7 repelling beads joined by 10 springs

Classical beads a to g move in three dimensions. Each of the springs ab, ac, bc, bd, be, bg, cd, de, ef, fg has the energy r²/2, and each of the 21 pairs of beads adds 1/r², r being their distance. Springs can cross. Enclose the lowest energy E₀.

Bounds are rounded outwards (lower ones down, upper ones up), the best c down, and energies in other dimensions up. Gaps come from the printed bounds.

For any w > 0, 1/r² ≥ m(w) − wr²/2 with m = √(2w), and equality at w = 2/r⁴. Giving each pair a weight w leaves Σ m(w) plus a quadratic form in the positions, with the matrix Ω = L − L(w), where L is the springs' graph Laplacian and L(w) that of the weights. So Ω ⪰ 0 proves E₀ ≥ Σ m(w).

Equal weights. The degrees are 2, 5, 3, 3, 3, 2, 2, and det(λ − L) = λ(λ − 2)(λ⁵ − 18λ⁴ + 122λ³ − 384λ² + 547λ − 266). Its lowest nonzero root, 0.9753, must cover the eigenvalue 7w of L(w), so w = 0.1393 (rounded down) and E₀ ≥ 11.08.

Paths. There are 10, 9, 2 pairs at graph distances D = 1, 2, 3. Try w = c/D⁴. By Cauchy–Schwarz a pair's r² is at most D times the sum of r² along a shortest path, so it loads each spring there by c/D³, shared equally among such paths. The eight heaviest loads, divided by c, are
bg: 1 + 4/8 + (5/6)/27 = 1.5309
ab: 1 + (5/2)/8 + 1/27 = 1.3495
be: 1 + (5/2)/8 + (5/6)/27 = 1.3434
ef: 1 + 2/8 + (7/6)/27 = 1.2932
bc: 1 + (3/2)/8 + (2/3)/27 = 1.2122
de: 1 + (3/2)/8 + (1/3)/27 = 1.1998
bd: 1 + (3/2)/8 = 1.1875
fg: 1 + 1/8 + (5/6)/27 = 1.1559
Loads up to 1 keep Ω ⪰ 0, so c ≈ 0.6532. The unrounded c gives m ≈ 1.1430, 0.2858, 0.1270 and E₀ ≥ 14.25. Testing Ω directly allows c = 0.7773, for 15.55.

Free weights. E is convex in the Gram matrix of the beads, so its minimum in 6 dimensions is easy to find, and its unrounded distances give the best w, here rounded down.
pairs | D | r | w | m
ab | 1 | 1.327 | 0.645 | 1.13578
ac | 1 | 1.190 | 0.997 | 1.41209
bc | 1 | 1.260 | 0.793 | 1.25936
bd | 1 | 1.251 | 0.816 | 1.27750
be | 1 | 1.332 | 0.634 | 1.12606
bg | 1 | 1.403 | 0.516 | 1.01587
cd | 1 | 1.223 | 0.894 | 1.33716
de | 1 | 1.236 | 0.856 | 1.30843
ef | 1 | 1.294 | 0.712 | 1.19331
fg | 1 | 1.260 | 0.794 | 1.26016
ad | 2 | 2.150 | 0.0935 | 0.43243
ae | 2 | 2.649 | 0.0406 | 0.28496
ag | 2 | 2.275 | 0.0746 | 0.38626
bf | 2 | 2.021 | 0.119 | 0.48785
ce | 2 | 2.191 | 0.0868 | 0.41665
cg | 2 | 2.647 | 0.0407 | 0.28531
df | 2 | 2.487 | 0.0522 | 0.32311
dg | 2 | 2.445 | 0.0559 | 0.33437
eg | 2 | 1.704 | 0.237 | 0.68848
af | 3 | 3.246 | 0.018 | 0.18974
cf | 3 | 3.204 | 0.0189 | 0.19442
Ω has the diagonal 0.131, 1.477, 0.17, 0.232, 0.434, 0.286, 0.282, and exact elimination finds only the positive pivots 0.131, 0.517, 0.08, 0.09, 0.005, 0.004. So E₀ ≥ 16.3493. Weights of 14 digits (<0.01 s) give 16.357050, and with the best of 150 descents in 3D,
16.357050 ≤ E₀ ≤ 16.357051.

Relative to the upper bound, the gap is 32% with equal weights, 13% with paths, 4.9% with the best c and under 0.0001% with free weights. The relaxed optimum spans 2 dimensions (numerically), with Σx² = 8.63, 3.50 along its principal axes. In a ground state the form ½ Σ Ω_ij x_i·x_j of the 14-digit weights can't exceed their gap, 1×10⁻⁶. Past its lowest 3, the eigenvalues of that Ω exceed 0.087, so the squared distances from a plane sum to at most 3×10⁻⁵. In 1D the best found is 21.635.